An organic radical with 17 nuclei, in a field

An electron spin 1/2 has H = 400 Sᶻ + Σ A S·I (model values, MHz) with 3 × ¹H (I = 1/2, A = 50), 4 × ²H (I = 1, A = 30), 2 × ²H (I = 1, A = 15), 2 × ¹H (I = 1/2, A = −6), 3 × ¹³C (I = 1/2, A = −10) and 3 × ¹⁴N (I = 1, A = −60). Bound the lowest energy E at M = Sᶻ + Σ Iᶻ = −11/2, 1/2 and 19/2.

Bounds are rounded outwards (lower ones down, upper ones up), and the pieces' minima and the coefficients in Hψ/ψ are rounded down. Gains and percentages come from the printed bounds.

A star of bonds has no sign problem, so by Perron–Frobenius each group's total spin K is maximal in the lowest state, K = (3/2, 4, 2, 1, 3/2, 3). Give each a piece A S·K + βSᶻ − μm, with m = Sᶻ + Kᶻ. These sum to H − μM if Σβ = 400 + 5μ, and then E ≥ μM + the sum of their minima. Their lower Breit–Rabi levels are −A/4 − μm − ½√(A²(K+½)² + 2Aβm + β²), or AK/2 ± β/2 − μm in the stretched states m = ±(K+½). With μ = 0, β = (198, 138, 64, 0, 0, 0) gives E ≥ −143.844 − 136.195 − 49.528 − 3.000 − 7.500 − 90.000 = −430.067 at every M.

Barta's bound is E ≥ min Hψ/ψ for any ψ > 0, with the off-diagonal elements made negative. View a group as 2K qubits with n up, and take ψ = Π zⁿ. To the diagonal energy, flip-flops add −Σ|A|z(2K − n)/2 with the electron up, and −Σ|A|n/(2z) with it down.

M = −11/2. The basis state Sᶻ = −1/2, Kᶻ = (3/2, 1, −2, −1, −3/2, −3) gives E ≤ −(400 + 50×3/2 + 30×1 − 15×2 + 6×1 + 10×3/2 + 60×3)/2 = −338. With μ = −13.4 the minima are:
  A = 50, β = 122, at m = 1: −12.5 + 13.4 − ½√(100² + 12200 + 122²) ≥ −95.387
  A = 30, β = 267, at m = −1/2: −7.5 − 6.7 − ½√(135² − 8010 + 267²) ≥ −156.945
  A = 15, β = 55, at m = −5/2 (stretched): 15 − 27.5 − 33.5 ≥ −46.000
  A = −6, β = −18, at m = −3/2 (stretched): −3 + 9 − 20.1 ≥ −14.100
  A = −10, β = −24, at m = −2 (stretched): −7.5 + 12 − 26.8 ≥ −22.300
  A = −60, β = −69, at m = −5/2: 15 − 33.5 − ½√(210² − 20700 + 69²) ≥ −102.407
So E ≥ −95.387 − 156.945 − 46.000 − 14.100 − 22.300 − 102.407 + 73.7 = −363.439. With z = (2.4, 1.8, 0.48, 0.11, 0.18, 0.86), Hψ/ψ is at least:
  electron up, Σn = 7: −380.56 + 85n₁ + 42n₂ + 11.1n₃ − 2.67n₄ − 4.1n₅ − 4.2n₆, least at (0, 0, 0, 0, 1, 6): −409.86
  electron down, Σn = 8: −188 − 35.417n₁ − 23.334n₂ − 23.125n₃ − 24.273n₄ − 22.778n₅ − 4.884n₆, least at (3, 3, 0, 2, 0, 0): −412.799
So E ≥ −412.799 by Barta. Diagonalizing 1269 states certifies [−353.000, −352.999], with ⟨Kᶻ⟩ ≈ (1.23, 1.00, −1.87, −1.00, −1.49, −2.91).

M = 1/2. The basis state Sᶻ = −1/2, Kᶻ = (3/2, 4, 1, −1, −3/2, −3) gives E ≤ −(400 + 50×3/2 + 30×4 + 15×1 + 6×1 + 10×3/2 + 60×3)/2 = −405.5. With μ = −7 the minima are:
  A = 50, β = 197.5, at m = 1: −12.5 + 7 − ½√(100² + 19750 + 197.5²) ≥ −136.608
  A = 30, β = 137.7, at m = 7/2: −7.5 + 24.5 − ½√(135² + 28917 + 137.7²) ≥ −111.553
  A = 15, β = 97.8, at m = 1/2: −3.75 + 3.5 − ½√(37.5² + 1467 + 97.8²) ≥ −56.014
  A = −6, β = −11.2, at m = −3/2 (stretched): −3 + 5.6 − 10.5 ≥ −7.900
  A = −10, β = −15.7, at m = −2 (stretched): −7.5 + 7.85 − 14 ≥ −13.650
  A = −60, β = −41.1, at m = −5/2: 15 − 17.5 − ½√(210² − 12330 + 41.1²) ≥ −93.960
So E ≥ −136.608 − 111.553 − 56.014 − 7.900 − 13.650 − 93.960 − 3.5 = −423.185. With z = (2.3, 2.3, 2.9, 1, 1, 1), Hψ/ψ is at least:
  electron up, Σn = 13: −548.5 + 82.5n₁ + 49.5n₂ + 29.25n₃, least at (0, 0, 2, 2, 3, 6): −490
  electron down, Σn = 14: −188 − 35.87n₁ − 21.522n₂ − 10.087n₃, least at (3, 8, 3, 0, 0, 0): −498.047
So E ≥ −498.047 by Barta. Diagonalizing 2851 states certifies [−411.812, −411.811], with ⟨Kᶻ⟩ ≈ (1.48, 3.93, 1.04, −1.00, −1.50, −2.97).

M = 19/2. The basis state Sᶻ = −1/2, Kᶻ = (3/2, 4, 2, 1, 3/2, 0) gives E ≤ −(400 + 50×3/2 + 30×4 + 15×2 − 6×1 − 10×3/2)/2 = −302. With μ = 25 the minima are:
  A = 50, β = 87, at m = 1: −12.5 − 25 − ½√(100² + 8700 + 87²) ≥ −118.539
  A = 30, β = 30, at m = 7/2: −7.5 − 87.5 − ½√(135² + 6300 + 30²) ≥ −174.727
  A = 15, β = 25, at m = 3/2: −3.75 − 37.5 − ½√(37.5² + 1125 + 25²) ≥ −69.341
  A = −6, β = 31, at m = 1/2: 1.5 − 12.5 − ½√(9² − 186 + 31²) ≥ −25.629
  A = −10, β = 38, at m = 1: 2.5 − 25 − ½√(20² − 760 + 38²) ≥ −38.963
  A = −60, β = 314, at m = 1/2: 15 − 12.5 − ½√(210² − 18840 + 314²) ≥ −173.466
So E ≥ −118.539 − 174.727 − 69.341 − 25.629 − 38.963 − 173.466 + 237.5 = −363.165. With z = (4.627, 8.378, 17.76, 47.89, 29.13, 5.689), Hψ/ψ is at least:
  electron up, Σn = 22: −3445.495 + 140.675n₁ + 140.67n₂ + 140.7n₃ + 140.67n₄ + 140.65n₅ + 140.67n₆, least at (3, 8, 0, 2, 3, 6): −350.8
  electron down, Σn = 23: −188 − 30.404n₁ − 16.791n₂ − 7.923n₃ + 2.937n₄ + 4.828n₅ + 24.726n₆, least at (3, 8, 4, 2, 3, 3): −350.696
So E ≥ −350.8 by Barta. Diagonalizing 173 states certifies [−327.756, −327.755], with ⟨Kᶻ⟩ ≈ (1.47, 3.95, 1.99, 1.00, 1.49, 0.05).

Each bound's distance from the upper end of E's enclosure, relative to that end's gain below the basis state. The last two bounds optimize a log ψ that is quadratic in the n's:
M | gain | pieces | Barta | quadratic, lower | quadratic, upper
−11/2 | 14.999 | 70% | 399% | −355.25 (15%) | −352.936 (0.42%)
1/2 | 6.311 | 180% | 1366% | −414.40 (41%) | −411.786 (0.40%)
19/2 | 25.755 | 137% | 89% | −331.03 (13%) | −327.716 (0.15%)